A ferromagnet with one antiferromagnetic bond on a graph of seven sites and eleven bonds

For spins ½, Dᵢⱼ = 1/4 − Sᵢ·Sⱼ projects a pair on its singlet. Up to which K is the polarized state, of energy 0, a ground state?
  (a) H = D₁₂ + D₁₃ + D₂₄ + D₂₅ + D₂₆ + D₃₄ + D₃₇ + D₄₅ + D₅₇ + D₆₇ − K·D₃₆
  (b) H = 2D₁₂ + 2D₁₃ + 3D₂₄ + 2D₂₅ + 3D₂₆ + 3D₃₄ + 3D₃₆ + 2D₄₅ + 3D₅₇ + 2D₆₇ − K·D₃₇
  (c) H = D₁₂ + D₁₃ + D₂₄ + D₂₅ + D₂₆ + D₃₄ + D₃₆ + D₄₅ + D₅₇ + D₆₇ − K·D₃₇
  (d) H = D₁₂ + D₁₃ + D₂₄ + D₂₅ + D₂₆ + D₃₄ + D₃₆ + D₃₇ + D₄₅ + D₅₇ − K·D₆₇

Bounds are rounded outwards (lower ones down, upper ones up).

(a) By the octopus inequality of Caputo, Liggett and Richthammer, a star of positive couplings obeys Σᵢ JᵢDₖᵢ ≥ Σ JᵢJⱼDᵢⱼ/ΣJ, summed over the pairs of its ends, just as a star of conductances equals a mesh. Remove sites 1, 4, 2, 5 and 7 in turn:
  D₁₂ + D₁₃ ≥ (1/2)D₂₃
  D₂₄ + D₃₄ + D₄₅ ≥ (1/3)D₂₃ + (1/3)D₂₅ + (1/3)D₃₅, making (5/6)D₂₃ and (4/3)D₂₅
  (5/6)D₂₃ + (4/3)D₂₅ + D₂₆ ≥ (20/57)D₃₅ + (5/19)D₃₆ + (8/19)D₅₆, making (13/19)D₃₅
  (13/19)D₃₅ + (8/19)D₅₆ + D₅₇ ≥ (13/95)D₃₆ + (13/40)D₃₇ + (1/5)D₆₇, making (2/5)D₃₆, (53/40)D₃₇ and (6/5)D₆₇
  (53/40)D₃₇ + (6/5)D₆₇ ≥ (318/505)D₃₆, making (104/101)D₃₆
So H ≥ (104/101 − K)D₃₆, whatever the number of flipped spins.

One flipped spin with amplitudes cᵢ has 2⟨ψ|Dᵢⱼ|ψ⟩ = (cᵢ − cⱼ)². Take the network's voltages, in reverse order: c₃ = 101, c₆ = 0,
  c₇ = (53c₃ + 48c₆)/101 = 53
  c₅ = (19c₇ + 13c₃ + 8c₆)/40 = 58
  c₂ = (8c₅ + 6c₆ + 5c₃)/19 = 51
  c₄ = (c₂ + c₃ + c₅)/3 = 70
  c₁ = (c₂ + c₃)/2 = 76
Then 2⟨ψ|H|ψ⟩ = 25² + 25² + 19² + 7² + 51² + 31² + 48² + 12² + 5² + 53² − 101²K = 10504 − 10201K. The threshold is exactly K = 104/101 ≈ 1.0297.

Subtracting the mean of c leaves this unchanged, and makes the squared norm 29651 − 409²/7 = 40276/7. At K = 2, then, the ground-state energy is at least 104/101 − 2 = −98/101 ≥ −0.9703 and at most (10504 − 20402)/(2·(40276/7)) ≤ −0.8601. Numerically (uncertified) it is −0.898.

(b) Remove sites 1, 4, 2, 5 and 6 in turn:
  2D₁₂ + 2D₁₃ ≥ D₂₃
  3D₂₄ + 3D₃₄ + 2D₄₅ ≥ (9/8)D₂₃ + (3/4)D₂₅ + (3/4)D₃₅, making (17/8)D₂₃ and (11/4)D₂₅
  (17/8)D₂₃ + (11/4)D₂₅ + 3D₂₆ ≥ (187/252)D₃₅ + (17/21)D₃₆ + (22/21)D₅₆, making (94/63)D₃₅ and (80/21)D₃₆
  (94/63)D₃₅ + (22/21)D₅₆ + 3D₅₇ ≥ (2068/7329)D₃₆ + (282/349)D₃₇ + (198/349)D₆₇, making (1428/349)D₃₆ and (896/349)D₆₇
  (1428/349)D₃₆ + (896/349)D₆₇ ≥ (45696/28967)D₃₇, making (198/83)D₃₇
So H ≥ (198/83 − K)D₃₇.

The voltages are c₃ = 83, c₇ = 0,
  c₆ = (51c₃ + 32c₇)/83 = 51
  c₅ = (189c₇ + 94c₃ + 66c₆)/349 = 32
  c₂ = (22c₅ + 24c₆ + 17c₃)/63 = 53
  c₄ = (3c₂ + 3c₃ + 2c₅)/8 = 59
  c₁ = (c₂ + c₃)/2 = 68
Then 2⟨ψ|H|ψ⟩ = 2·15² + 2·15² + 3·6² + 2·21² + 3·2² + 3·24² + 3·32² + 2·27² + 3·32² + 2·51² − 83²K = 16434 − 6889K. The threshold is exactly K = 198/83 ≈ 2.3855.

The squared norm becomes 21428 − 346²/7 = 30280/7. At K = 3, then, the ground-state energy is at least 198/83 − 3 = −51/83 ≥ −0.6145 and at most (16434 − 20667)/(2·(30280/7)) ≤ −0.4892. Numerically it is −0.504.

(c) Remove sites 1, 4, 2, 5 and 6 in turn:
  D₁₂ + D₁₃ ≥ (1/2)D₂₃
  D₂₄ + D₃₄ + D₄₅ ≥ (1/3)D₂₃ + (1/3)D₂₅ + (1/3)D₃₅, making (5/6)D₂₃ and (4/3)D₂₅
  (5/6)D₂₃ + (4/3)D₂₅ + D₂₆ ≥ (20/57)D₃₅ + (5/19)D₃₆ + (8/19)D₅₆, making (13/19)D₃₅ and (24/19)D₃₆
  (13/19)D₃₅ + (8/19)D₅₆ + D₅₇ ≥ (13/95)D₃₆ + (13/40)D₃₇ + (1/5)D₆₇, making (7/5)D₃₆ and (6/5)D₆₇
  (7/5)D₃₆ + (6/5)D₆₇ ≥ (42/65)D₃₇, making (101/104)D₃₇
So H ≥ (101/104 − K)D₃₇.

The voltages are c₃ = 104, c₇ = 0,
  c₆ = (7c₃ + 6c₇)/13 = 56
  c₅ = (19c₇ + 13c₃ + 8c₆)/40 = 45
  c₂ = (8c₅ + 6c₆ + 5c₃)/19 = 64
  c₄ = (c₂ + c₃ + c₅)/3 = 71
  c₁ = (c₂ + c₃)/2 = 84
Then 2⟨ψ|H|ψ⟩ = 20² + 20² + 7² + 19² + 8² + 33² + 48² + 26² + 45² + 56² − 104²K = 10504 − 10816K. The threshold is exactly K = 101/104 ≈ 0.9712.

The squared norm becomes 32170 − 424²/7 = 45414/7. At K = 1, then, the ground-state energy is at least 101/104 − 1 = −3/104 ≥ −0.0289 and at most (10504 − 10816)/(2·(45414/7)) = −182/7569 ≤ −0.0240. Numerically it is −0.0241.

(d) Remove sites 1, 4, 2, 3 and 5 in turn:
  D₁₂ + D₁₃ ≥ (1/2)D₂₃
  D₂₄ + D₃₄ + D₄₅ ≥ (1/3)D₂₃ + (1/3)D₂₅ + (1/3)D₃₅, making (5/6)D₂₃ and (4/3)D₂₅
  (5/6)D₂₃ + (4/3)D₂₅ + D₂₆ ≥ (20/57)D₃₅ + (5/19)D₃₆ + (8/19)D₅₆, making (13/19)D₃₅ and (24/19)D₃₆
  (13/19)D₃₅ + (24/19)D₃₆ + D₃₇ ≥ (39/133)D₅₆ + (13/56)D₅₇ + (3/7)D₆₇, making (5/7)D₅₆ and (69/56)D₅₇
  (5/7)D₅₆ + (69/56)D₅₇ ≥ (345/763)D₆₇, making (96/109)D₆₇
So H ≥ (96/109 − K)D₆₇.

The voltages are c₆ = 109, c₇ = 0,
  c₅ = (69c₇ + 40c₆)/109 = 40
  c₃ = (24c₆ + 19c₇ + 13c₅)/56 = 56
  c₂ = (8c₅ + 6c₆ + 5c₃)/19 = 66
  c₄ = (c₂ + c₃ + c₅)/3 = 54
  c₁ = (c₂ + c₃)/2 = 61
Then 2⟨ψ|H|ψ⟩ = 5² + 5² + 12² + 26² + 43² + 2² + 53² + 56² + 14² + 40² − 109²K = 10464 − 11881K. The threshold is exactly K = 96/109 ≈ 0.8807.

The squared norm becomes 27610 − 386²/7 = 44274/7. At K = 1, then, the ground-state energy is at least 96/109 − 1 = −13/109 ≥ −0.1193 and at most (10464 − 11881)/(2·(44274/7)) ≤ −0.1120. Numerically it is −0.1125.